Li₂⁵⁺ at a bond length of 20, lowest δu state: a moment bootstrap for the energy, and which identities to add

An electron moves around two fixed nuclei on the z axis: A, of charge 3, at z = −10, and B, of charge 3, at z = 10. Its distances are a from A and b from B. E is the lowest level with angular momentum 2 about the z axis that is odd in z. In atomic units, without the constant Coulomb energy between A and B,
  H = −∇²/2 + V, with V = −3/a − 3/b.
A large variational calculation gives E ≈ −0.648971 (computed), and the continuum for this symmetry starts at 0. The task is to prove a lower bound without a basis set.

Use the prolate spheroidal coordinates λ = (a + b)/20 and μ = (a − b)/20, and let p = λ² − μ², so that λ ≥ 1, −1 ≤ μ ≤ 1 and V = −3λ/(5p). The lowest state is unique and has no nodes beyond those that its symmetry forces, so it is χ times a function of λ and μ that is even in μ, where χ = (x + iy)²z. As ∇²χ = 0, ∇²(χf) = χΔf, where Δf = ∇²f + 2∇χ·∇f/χ. Then
  |∇λ|² = (λ² − 1)/(100p), |∇μ|² = (1 − μ²)/(100p), ∇λ·∇μ = 0, Δλ = 2λ/(25p) − 1/(50λp), Δμ = 1/(50μp) − 2μ/(25p).

Let ψ be the lowest state, ⟨X⟩ the mean of X with weight |ψ|², and g = ∇ ln(ψ/χ). For any function f, ⟨f(H − E)⟩ = 0, which after integrating by parts reads
  ⟨f|g|²/2 + f(V − E) − Δf/4⟩ = 0.
For any vector field Y, integrating by parts gives
  ⟨Y·g + div Y/2⟩ = 0,
where div includes the weight |χ|², so that div(h∇v) = ∇h·∇v + hΔv. Here Y and ∇f must stay bounded near the charges, have no jumps, and grow at most like a power, so that no boundary term is left. The bootstrap keeps a few of these identities, forgets that they come from a wave function, and allows any probability distribution of the configuration and of g that satisfies them. The bound is the lowest energy of any allowed distribution. An identity that this distribution already satisfies can't improve it alone. One that it violates may not either, if other distributions tie with it. To prove a bound, add the identities with multipliers, so that f and Y become sums. Completing the square in g gives
  ⟨f(V − E) − Δf/4 + div Y/2 − |Y|²/(2f)⟩ ≤ 0, provided that f ≥ 0.
So if the function in these brackets is nowhere negative with E₀ in place of E, then (E − E₀)⟨f⟩ ≥ 0, and E ≥ E₀. “Proved” means that this was verified rigorously for all configurations by Bernstein subdivision. Proved bounds are rounded down, and the gaps and their percentages come from the bounds and E as printed. Limits are for ε → 0⁺, and a vanishing probability can still add to a mean that is large there. The distributions are rounded, so they meet even the kept identities only to within about 3% of their terms.

Each round scans a list of 19 simple identities for single additions, taking each f with its matching Y. It also looks for groups, by adding all the identities up to some degree and, if they gain, dropping the least useful in turn. It sets aside additions that gain too little, are numerically doubtful, or would bring more than 6 new identities or 17 in all. Of the rest it keeps the one with the largest estimate of ln(old gap/new gap)/(n + 1), even if another has a better bound. Here n is the number of identities added, and the gap is to the computed E. Any other additions shown are picked afterwards, and only if their bounds are worse and don't nearly tie. The tests on the distributions also come afterwards, and play no part in the choice.

Start with (1) and (2):
  (1) f = 1: ⟨|g|²⟩/2 − 3⟨λ/p⟩/5 − E = 0.
  (2) Y = ∇λ: ⟨∇λ·g⟩ + ⟨λ/p⟩/25 − ⟨1/(λp)⟩/100 = 0.
With f = 1 and Y = 20∇λ, E ≥ −2 is proved, which leaves a gap of 1.4 to the computed E.
The allowed distribution with the lowest energy is about this one (computed), which no wave function has:
  probability 1 at λ = 1/ε + 1, μ = 0 (far away, in the midplane), with g = −20∇λ
  probability 13ε at λ = 1 + ε, μ = 1 (at B), with g = −20∇λ

Round 1. Some of the candidate identities, tested on this distribution with E = −2:
  (3) f = λ²: ⟨λ²|g|²⟩/2 + 3⟨1/p⟩/200 − 9⟨λ²/p⟩/200 − 3⟨λ³/p⟩/5 − E⟨λ²⟩ = 0.
    Here the left side tends to +∞.
  (4) Y = λ²∇λ: ⟨λ²∇λ·g⟩ + ⟨λ³/p⟩/20 − ⟨λ/p⟩/50 = 0.
    Here the left side tends to −∞.
  (5) Y = λμ∇μ: ⟨λμ∇μ·g⟩ + 3⟨λ/p⟩/200 − 9⟨λμ²/p⟩/200 = 0.
    Here the left side is 0 + 0.098 − 0.293 ≈ −0.195.
  (6) Y = μ∇μ: ⟨μ∇μ·g⟩ + 3⟨1/p⟩/200 − 9⟨μ²/p⟩/200 = 0.
    Here the left side is 0 + 0.098 − 0.293 ≈ −0.195.
Adding identities to those kept so far would give (computed):
  (3) and (4): E ≥ −1.82
  (5): E ≥ −0.72
  (6): E ≥ −0.67
Keep (6). With f = 1 and Y = 11.3∇λ − 9.7μ∇μ, E ≥ −0.67 is proved, which leaves a gap of 0.021.
The allowed distribution with the lowest energy is about this one (computed), which no wave function has:
  probability 0.59 at λ = 1.929, μ = 0.86 (11 from B), with g = −11.3∇λ + 8.34∇μ
  probability 0.41 at λ = 1, μ = 0.86 (between A and B, 1.4 from B), with g = −11.3∇λ + 8.34∇μ

Round 2. Some of the candidate identities, tested on this distribution with E = −0.67:
  (5) as above.
    Here the left side is 0.0365 + 0.0293 − 0.0651 ≈ 0.0007.
  (7) Y = μ³∇μ: ⟨μ³∇μ·g⟩ + ⟨μ²/p⟩/40 − 11⟨μ⁴/p⟩/200 = 0.
    Here the left side is 0.0245 + 0.0328 − 0.0533 ≈ 0.0040.
  (8) f = λ: ⟨λ|g|²⟩/2 + ⟨1/(λp)⟩/200 − ⟨λ/p⟩/50 − 3⟨λ²/p⟩/5 − E⟨λ⟩ = 0.
    Here the left side is 0.84 + 0.008 − 0.04 − 1.39 + 1.04 ≈ 0.46.
  (9) Y = λ∇λ: ⟨λ∇λ·g⟩ + 9⟨λ²/p⟩/200 − 3⟨1/p⟩/200 = 0.
    Here the left side is −0.117 + 0.104 − 0.027 ≈ −0.040.
Adding identities to those kept so far would give (computed):
  (5): no gain (meaning under about 1% of what is left to gain)
  (7): E ≥ −0.6559
  (8) and (9): E ≥ −0.6658
Keep (7). With f = 1 and Y = 11.165∇λ + (4.2μ³ − 13.04μ)∇μ, E ≥ −0.656 is proved, which leaves a gap of 0.0070.
The allowed distribution with the lowest energy is about this one (computed), which no wave function has:
  probability 0.61 at λ = 1.849, μ = 0.82 (10 from B), with g = −11.2∇λ + 8.38∇μ
  probability 0.39 at λ = 1, μ = 0.82 (between A and B, 1.8 from B), with g = −11.2∇λ + 8.38∇μ
  probability 0.64ε at λ = 1 + ε, μ = 1 (at B), with g = −11.2∇λ + 8.84∇μ

Round 3. Some of the candidate identities, tested on this distribution with E = −0.656:
  (8) as above.
    Here the left side is 0.81 + 0.008 − 0.04 − 1.36 + 1.00 ≈ 0.42.
  (10) Y = μ²∇λ: ⟨μ²∇λ·g⟩ + ⟨λμ²/p⟩/25 − ⟨μ²/(λp)⟩/100 = 0.
    Here the left side is −0.0405 + 0.0559 − 0.0120 ≈ 0.0034.
  (5) as above.
    Here the left side is 0.0360 + 0.0288 − 0.0628 ≈ 0.0020.
Adding identities to those kept so far would give (computed):
  (8): E ≥ −0.6533
  (10): no gain
  (5): no gain
Keep (8). With f = 1 + 0.02λ and Y = 11.432∇λ + (4.2μ³ − 13.24μ)∇μ, E ≥ −0.6534 is proved, which leaves a gap of 0.0044.
The allowed distribution with the lowest energy is about this one (computed), which no wave function has:
  probability 0.61 at λ = 1.19, μ = 0.83 (3.6 from B), with g = −11.2∇λ + 8.39∇μ
  probability 0.21 at λ = 1.3, μ = 1 (on the axis, 3.0 from B), with g = −11.1∇λ + 8.81∇μ
  probability 0.18 at λ = 1, μ = 0.82 (between A and B, 1.8 from B), with g = −11.2∇λ + 8.37∇μ

Round 4. Some of the candidate identities, tested on this distribution with E = −0.6534:
  (5) as above.
    Here the left side is 0.0340 + 0.0291 − 0.0654 ≈ −0.0023.
  (11) f = μ²: ⟨μ²|g|²⟩/2 − 3⟨1/p⟩/200 + 9⟨μ²/p⟩/200 − 3⟨λμ²/p⟩/5 − E⟨μ²⟩ = 0.
    Here the left side is 0.386 − 0.025 + 0.056 − 0.872 + 0.491 ≈ 0.036.
  (10) as above.
    Here the left side is −0.0502 + 0.0581 − 0.0109 ≈ −0.0030.
  (9) as above.
    Here the left side is −0.077 + 0.101 − 0.025 ≈ −0.001.
  (3) as above.
    Here the left side is 0.72 + 0.03 − 0.10 − 1.58 + 0.91 ≈ −0.02.
  (4) as above.
    Here the left side is −0.095 + 0.132 − 0.039 ≈ −0.002.
Adding identities to those kept so far would give (computed):
  (5): E ≥ −0.6530
  (9): E ≥ −0.6531
  (10) and (11): E ≥ −0.6505
  (3) and (4): E ≥ −0.6532
Keep (10) and (11). Leaving one of them out would give, for example (computed):
  (11) alone: E ≥ −0.6530
  (10) alone: E ≥ −0.6530
With f = 1 + 0.05λ + 2.263μ² and Y = (11.93 + 25μ²)∇λ + (−18.61μ − 8.5μ³)∇μ, E ≥ −0.65055 is proved, which leaves a gap of 0.0016.
One more round was tried, but did not end in a better proved bound.

With 7 identities, the gap is 0.12% of the first one, and 0.24% of the binding energy.